Weighted clusters for the mixed-field Ising antiferromagnet on the square-kagome lattice with the diameters of its octagons, J = (1, 1, 1, 1), g = 4, h = 1.5

Spins 1/2 with Pauli matrices X, Y, Z sit on the infinite square-kagome lattice with the diameters of its octagons. Its 2D cell has six sites (A1, A2, B1 to B4), and B3(0,1) is B3 shifted by (0,1) cells. Each cell's 16 bonds form four symmetry classes:
class 1, J₁ = 1: A1–B1, A1–B2, A1–B3(0,1), A1–B4(0,1), A2–B1, A2–B2(−1,0), A2–B3, A2–B4(−1,0) (making a connected net)
class 2, J₂ = 1: B1–B2, B1–B3, B2–B4, B3–B4 (making squares)
class 3, J₃ = 1: A1–A1(1,0), A2–A2(0,1) (diameters, making chains)
class 4, J₄ = 1: B1–B4(−1,1), B2–B3(1,1) (diameters, making dimers)
H = Σ J ZᵢZⱼ − h Σ Xᵢ − g Σ Zᵢ counts each bond once, with g = 4 and h = 1.5. Bound the ground-state energy per site, e.

Bounds are rounded outwards (lower ones down, upper ones up), and a tiny safety margin can shift even round values. Unless stated otherwise, gaps and percentages come from the printed numbers.

Let z₁, z₂, z₃, z₄ be the means of ⟨ZZ⟩ over each class, x(A), x(B) those of ⟨X⟩ over each letter's sites and m(A), m(B) those of ⟨Z⟩ over each letter's sites. Then e = (4/3)z₁ + (2/3)z₂ + (1/3)z₃ + (1/3)z₄ − 0.5 x(A) − x(B) − (4/3)m(A) − (8/3)m(B). A site's X term anticommutes with its half of its bonds plus its Z term, of norm 7 at an A site and 6.5 at a B site. Their squares add, so e ≥ −(1/3)√(1.5² + 7²) − (2/3)√(1.5² + 6.5²) ≥ −6.8336.

Any state bounds e from above. These repeat a unit along the given cell vectors, perhaps with commuting or disjoint gates on top, so that interval arithmetic can evaluate them on the infinite lattice.
optimized unit | repeated by | e ≤
twelve unentangled spins | (1,1) (1,−1) | −2.7814
twelve spins with 32 commuting gates exp(−iθSᶻSᶻ), one a bond, in local axes | (1,1) (1,−1) | −2.8192
one 12-site cluster | (1,1) (1,−1) | −2.8049
one 15-site and one 9-site cluster joined by six 4-site gates | (2,−2) (1,1) | −2.8216

For Anderson's cluster bound, spread one cell's total couplings, 8 for z₁, 4 for z₂, 2 for z₃, 2 for z₄, −3 for x(A), −6 for x(B), −8 for m(A) and −16 for m(B), over the matching terms in a cluster, to make an operator W. Averaged over its symmetry copies, ⟨W⟩ = 6e in the ground state, so e ≥ λ/6 for its lowest eigenvalue λ. The weights can be tuned, and other terms added with weights that cancel over equivalent places, since neither changes that average. These are four of 33 clusters tried with tuned weights, each the best trade-off of bound and simplicity in its size range, except IV, picked as a weaker contrast:
I, a class-1 bond with five of its eight neighbours: A1, B1, B2, B3, A2, B4(−1,1), A1(−1,0)
II, B1 with its five neighbours and two further sites: B1, B4(−1,1), B2, B3, A1, A2, A1(−1,0), A2(0,1)
III, a triangle with eight of its ten neighbours: A1, B1, B2, B3, B4, A2, A2(1,0), A1(1,0), A1(−1,0), B3(1,1), B4(−1,1)
IV, A1 with its six neighbours and four further sites: A1, A1(1,0), A1(−1,0), B1, B2, B3(0,1), B4(0,1), B1(1,0), B2(−1,0), B3(1,1), B4(−1,1)

The table has certified lower bounds on e, with the number of free weights in brackets. The gap is from a row's best bound to the best trial state's energy, relative to that energy's magnitude, 2.8216.
cluster | sites | bonds by class | equal weights | tuned weights | added pair terms | added three-site terms | gap | seconds
I | 7 | 5+2+1+1 | −3.6565 | −2.9323 (15) | −2.9090 (65) | not run | 3.1% | 1
II | 8 | 6+2+2+1 | −3.4712 | −2.9226 (8) | −2.9070 (33) | −2.9042 (117) | 2.9% | 5
III | 11 | 8+4+2+2 | −3.1052 | −2.9001 (13) | −2.8823 (66) | not run | 2.2% | 13
IV | 11 | 8+2+2+4 | −3.1304 | −2.9192 (5) | −2.9055 (25) | not run | 3.0% | 3
On III, tuned weights close 72% of the gap from −3.1052 and added pair terms 6.3%.

Number the sites of II from 1 to 8. Each row's terms share its weight evenly.
for | terms | equal weight | mean in a ground state of that W | tuned weight
z₁ | 1–5, 1–6 | 8/3 | −0.857 | 5.7
z₁ | 2–7, 2–8 | 8/3 | −0.266 | 0.1
z₁ | 3–5, 4–6 | 8/3 | 0.862 | 2.2
z₂ | 1–3, 1–4 | 4 | −0.883 | 4
z₃ | 5–7, 6–8 | 2 | −0.297 | 2
z₄ | 1–2 | 2 | −0.899 | 2
x(A) | 5, 6 | −1.5 | 0.377 | −2.7
x(A) | 7, 8 | −1.5 | 0.952 | −0.3
x(B) | 1 | −1.5 | 0.362 | −5.1
x(B) | 2 | −1.5 | 0.246 | −0.2
x(B) | 3, 4 | −3 | 0.315 | −0.7
m(A) | 5, 6 | −4 | 0.912 | −6.8
m(A) | 7, 8 | −4 | −0.259 | −1.2
m(B) | 1 | −4 | −0.924 | −10.3
m(B) | 2 | −4 | 0.964 | −1.8
m(B) | 3, 4 | −8 | 0.948 | −3.9
Equal weights let m(B) be −0.924 on site 1 but 0.964 on the equivalent site 2. Tuning gives these two terms the weights −10 and −1.8, and both means become 0.537 in a mixture of the tuned W's lowest states. With these rounded weights, interval Cholesky factorization proves W ≥ −17.5399, so e ≥ −2.9234. The table's −2.9226 comes from a separate certificate, with the weights tuned to seven decimals.

That optimum still tells apart operators that the lattice makes equivalent. Added terms equalize the sets (a), (b) and (c) in turn, each the best of up to four tried, using six of the 25 further free weights.
set | added terms | mean just before its turn | weight
(a) | X₁X₅, X₁X₆ | 0.514 | −0.4
(a) | X₂X₇, X₂X₈ | 0.462 | −0.35
(a) | X₃X₅, X₄X₆ | 0.569 | 0.75
(b) | X₅Z₆, Z₅X₆ | 0.128 | −0.44
(b) | X₅Z₈, X₆Z₇ | 0.178 | −0.09
(b) | Z₆X₇, Z₅X₈ | 0.230 | 0.54
(b) | X₇Z₈, Z₇X₈ | 0.105 | −0.01
(c) | X₁Z₇, X₁Z₈ | 0.084 | 0.43
(c) | X₂Z₅, X₂Z₆ | 0.032 | −0.43
The 16 earlier weights are now 5.6, 0.41, 1.99, 4, 2, 2, −2.6, −0.4, −4.76, −0.01, −1.23, −6.26, −1.74, −10.14, −2.04, −3.82. With this rounding, W ≥ −17.4676, so e ≥ −2.9113, a gain of 0.0121. With unrounded weights, the three steps bring 49%, 33% and 18% of the gain. The table's −2.9070 comes from a separate certificate, with all 33 free weights tuned to seven decimals.

The best lower bound is the table's entry for III with added pair terms, whose certificate isn't printed. So −2.8823 ≤ e ≤ −2.8216, which is 0.0402 to 0.1009 below the unentangled state's −2.7814.
uncertified mean | optimum of cluster III | best trial state | difference × coefficient in e
z₁ | −0.0775 | −0.0924 | −0.0199
z₂ | 0.1940 | 0.2288 | 0.0232
z₃ | −0.3429 | −0.4392 | −0.0321
z₄ | 0.1519 | 0.1944 | 0.0142
x(A) | 0.7429 | 0.6410 | 0.0510
x(B) | 0.6909 | 0.6716 | 0.0193
m(A) | 0.2495 | 0.2077 | 0.0557
m(B) | 0.5436 | 0.5626 | −0.0507
The last column adds up to 0.0607, which is cluster III's gap.

Retuning cluster III, without added terms, at other values of h gives these bounds, beside some of its uncertified means:
h | e ≥ | x(A) | x(B)
0 | −2.3334 | 0.00 | 0.00
0.5 | −2.3935 | 0.20 | 0.28
1 | −2.5907 | 0.48 | 0.55
2 | −3.2715 | 0.82 | 0.76
2.5 | −3.6741 | 0.86 | 0.81
3.5 | −4.5271 | 0.90 | 0.86
Used as a trial state at another h, the original ground state has energy e + (−(1/3)x(A) − (2/3)x(B))(h − 1.5), which can't be below that row's bound. Since e ≤ −2.8216, h = 2.5 gives (1/3)x(A) + (2/3)x(B) ≤ (−3.6741 + 2.8216)/(−1) ≤ 0.853 and h = 1 gives (1/3)x(A) + (2/3)x(B) ≥ (−2.5907 + 2.8216)/0.5 ≥ 0.461.